Exact dimer ground states of a spin-(½, ½, 1, 1) chain with two dimers per cell

Each cell n ∈ ℤ has spins aₙ, bₙ, cₙ and dₙ of lengths ½, ½, 1 and 1 (ħ = 1), in that order. With Tₙ = aₙ + bₙ and Uₙ = cₙ + dₙ,

H = D + λV, D = Σₙ [0.5 Tₙ² + Uₙ²], V = Σₙ [cₙ·Tₙ + 2 dₙ·Tₙ + dₙ·Uₙ₊₁].

Singlets on these dimers have energy 0. Bracket the range −λ₋ ≤ λ ≤ λ₊ in which no state is lower.

Bounds are rounded outwards (lower ones down, upper ones up), but values after ≈ are rounded to the nearest. Percentages come from the printed bounds.

If C is a spin, or a sum of spins, outside a dimer of total spin T, and has length at most ℓ, then −r T²/2 ≤ C·T ≤ ℓ T²/2, with r = 1 for ℓ = ½ and ℓ + 1 otherwise, the triplet being the worst case. H ≥ 0 as long as each dimer's term in D pays for its terms in λV.

For λ > 0, the terms of V, grouped by dimer, obey (cₙ + dₙ)·Tₙ + dₙ·Tₙ ≥ −(3 + 2) Tₙ²/2 and dₙ₋₁·Uₙ ≥ −2 Uₙ²/2, so λ₊ ≥ 1/5. H is also the sum of the translates of

0.5 T₂² + U₂² + λ[c₂·T₂ + 2 d₂·T₂ + d₁·U₂],

which on d₁…d₂ first turns negative at |λ| = 0.7828 for total spin 0, 0.7077 for 1, 1.0733 for 2 and 16.1365 for 3 (and no sooner for any other), so λ₊ ≥ 0.707.

Any state with ⟨λV⟩ < 0 wins once |λ| > ⟨D⟩/|⟨V⟩|. Trial states that gained little or nothing are left out. As a product state that repeats every cell, couple b₁ + c₁ (spin 3/2) with d₁ to total spin ½, pointing down, so that ⟨b₁·d₁⟩ = −5/6, ⟨c₁·d₁⟩ = −5/3, ⟨bᶻ₁⟩ = −5/18, ⟨cᶻ₁⟩ = −5/9 and ⟨dᶻ₁⟩ = 1/3; point a₁ up. Per cell this has ⟨D⟩ = 23/18 and ⟨V⟩ = −32/27, so λ₊ ≤ 69/64 ≈ 1.0781. The best state of a finite run, with singlets elsewhere, gives λ₊ ≤ 1 on a₁…d₁ and 0.8771 on c₁…d₂ (total spin 0). Matrix-product states of bond dimension χ give λ₊ ≤ 2.5766/2.9902 ≤ 0.8617 (χ = 8) and 2.5513/2.9725 ≤ 0.8584 (χ = 16). Sharing each term among its copies in a cluster, equally or optimally, gives these lower bounds on λ₊:

best cluster tried of each length | equal shares | optimized | short of 0.8584 by | time
d₁…d₂ | 0.707 | 0.707 | 18% | 0.03 s
d₁…a₃ | 0.707 | 0.707 | 18% | 0.03 s
b₁…d₂ | 0.571 | 0.707 | 18% | 0.07 s
a₁…d₂ | 0.698 | 0.815 | 5.1% | 0.2 s
d₁…d₃ | 0.707 | 0.817 | 4.8% | 1 s
d₁…a₄ | 0.707 | 0.817 | 4.8% | 8 s

So 0.817 ≤ λ₊ ≤ 0.8584. The lower bound comes from the row d₁…d₃, and the upper from the state with χ = 16, by separate certificates that are not printed.

For λ < 0, the terms of −V, grouped by dimer, obey −(cₙ + dₙ)·Tₙ − dₙ·Tₙ ≥ −(2 + 1) Tₙ²/2 and −dₙ₋₁·Uₙ ≥ −Uₙ²/2, so λ₋ ≥ 1/3. H is also the sum of the translates of

0.5 T₂² + U₂² + λ[c₂·T₂ + 2 d₂·T₂ + d₁·U₂],

which on d₁…d₂ first turns negative at |λ| = 2.0826 for total spin 1, 1.5182 for 2, 1.1404 for 3 and 1.4000 for 4 (and no sooner for any other), so λ₋ ≥ 1.14.

As a product state that repeats every cell, point a₁, b₁, c₁, d₁ up. Per cell this has ⟨D⟩ = 7 and ⟨V⟩ = 5, so λ₋ ≤ 7/5. Finite runs give λ₋ ≤ 1.3966 on c₁…d₂ (total spin 2) and 1.3722 on a₁…d₂ (3). Matrix-product states give λ₋ ≤ 5.6137/4.1899 ≤ 1.3399 (χ = 4), 3.6381/2.9491 ≤ 1.2337 (χ = 8) and 3.5115/2.8520 ≤ 1.2313 (χ = 16). Clusters give these lower bounds on λ₋:

best cluster tried of each length | equal shares | optimized | short of 1.2313 by | time
d₁…d₂ | 1.140 | 1.140 | 7.4% | 0.03 s
d₁…a₃ | 1.140 | 1.140 | 7.4% | 0.03 s
d₁…b₃ | 0.955 | 1.140 | 7.4% | 0.05 s
a₁…d₂ | 1.042 | 1.195 | 2.9% | 0.2 s
d₁…d₃ | 1.140 | 1.200 | 2.5% | 1 s
d₁…a₄ | 1.140 | 1.200 | 2.5% | 8 s

So 1.2 ≤ λ₋ ≤ 1.2313. The lower bound comes from the row d₁…d₃, and the upper from the state with χ = 16, by separate certificates that are not printed.